Magnetization steps of spins 1 on a square gyrobicupola

All 16 sites have spin s = 1. H = Σ J Sᵢ·Sⱼ over 32 bonds:
J = 1 on the path 1–2–…–8, 1–8, 1–9, 1–16, 2–9, 2–13, 3–10, 3–13, 4–10, 4–14, 5–11, 5–14, 6–11, 6–15, 7–12, 7–15, 8–12, 8–16, 9–10, 9–12, 10–11, 11–12, 13–14, 13–16, 14–15, 15–16
Bound the lowest energy E(S) of each total spin. With M the total Sᶻ, which M are provably the ground state's in H − hM?

Bounds on E(S) are rounded outwards (lower ones down, upper ones up), and the largest ε is rounded up. Gaps, steps and percentages come from the printed numbers.

The polarized state has E(16) = 32×1 = 32. A magnon Σ uᵢS⁻ᵢ lowers this by ε if εuᵢ = Σⱼ J sⱼ(uᵢ − uⱼ). Here Σⱼ J sⱼ is 4 on every site, which leads to ε(ε − 2)(ε − 4)(ε − 6)(ε² − 10ε + 22)²(ε⁴ − 16ε³ + 90ε² − 204ε + 146)² = 0. The largest ε is the top root of ε² − 10ε + 22, just under 6.7321 (2-fold). With each spin split into 2s spins 1/2, magnons are bosons whose hard cores and SᶻSᶻ repulsion (J > 0) only raise the energy, so E(16 − k) ≥ 32 − 6.7321k, and ε is the saturation field.

For S = 14, split H − 6M into solvable pieces and their symmetry images, whose minima add up to a lower bound. S(A) sums the spins on the sites A, and a ⊗ b → c gives the sizes of two spins and of their sum. M′ is a piece's own M:
  0.5 S(1,2,9)² − 3M′ is least at spin 2: 0.5×6 − 3×2 = −3 [8 images]
  S(9,11)·S(10,12) − 3M′ is least at 2 ⊗ 2 → 2: −3 − 3×2 = −9; likewise S(13,15)·S(14,16)
The pieces' fields total 2×3 = 6 on every site. Subtract the squares' s(s+1) terms, 24. The sum is −8×3 − 2×9 − 24 = −66, so at M = S, E(S) ≥ −66 + 6S.

A moment bound minimizes ⟨H⟩ requiring only ⟨O†O⟩ ≥ 0 for spin polynomials O of a given degree, and that S² acts as S(S+1) in the moments used. From degree 2 it also uses two facts about a sector's lowest state: ⟨[H, Sᵢ·Sⱼ×Sₖ]⟩ = 0, and ⟨[O, [H, O]]⟩ ≥ 0 for O = Σ c Sᵢ·Sⱼ. At S = 14 the sizes are 12 (<0.1 s) and 518 (2 s) moments. Certified bounds on E(S), with the pieces retuned for each S:
S | multiplets | magnons ≥ | pieces ≥ | degree 1 ≥ | degree 2 ≥ | trial ≤
15 | 15 | 25.267 | 25.000 | 8.003 | 24.862 | 25.268
14 | 120 | 18.535 | 18.000 | 1.999 | 18.196 | 18.622
13 | 664 | 11.803 | 12.000 | −3.601 | 11.997 | 12.748
12 | 2820 | 5.071 | 6.000 | −8.801 | 6.259 | 7.008
11 | 9708 | −1.661 | 0.000 | −13.601 | 0.978 | 1.998
10 | 28,000 | −8.393 | −6.000 | −18.001 | −3.856 | −2.828
9 | 69,120 | −15.125 | −10.000 | −22.001 | −8.256 | −7.003
8 | 148,122 | −21.857 | −14.000 | −25.601 | −12.222 | −10.930
7 | 278,070 | −28.589 | −18.000 | −28.801 | −15.753 | −14.368
6 | 459,576 | −35.321 | −22.000 | −31.601 | −18.845 | −17.419
5 | 669,240 | −42.054 | −26.000 | −34.001 | −21.493 | −20.072
4 | 854,880 | −48.786 | −28.000 | −36.001 | −23.693 | −22.320
3 | 945,504 | −55.518 | −30.000 | −37.601 | −25.443 | −23.959
2 | 877,320 | −62.250 | −32.000 | −38.801 | −26.736 | −25.272
1 | 625,992 | −68.982 | −34.000 | −39.601 | −27.573 | −26.083
0 | 227,475 | −75.714 | −36.000 | −40.001 | −27.964 | −26.643

Relative to the spectrum's width, about 32 + 26.643 = 58.643, the worst gaps to the trial energies are 84% for magnons (at S = 0), 16% for pieces (at S = 0), 29% for degree 1 (at S = 15) and 2.5% for degree 2 (at S = 1).

M = S is lowest wherever its trial energy − hS is below the lower bound − hS′ of every other spin S′. That proves these steps below saturation:
  M = 14 between h = 18.622 − 12 = 6.622 and 25.267 − 18.622 = 6.645
This, at 7/8 of the full M, spans 0.34% of the saturation field. The table leaves M = 0, 1, 2, 3, 4, 5, 6, 7, 8, 9, 10, 11, 12, 13 and 15 undecided.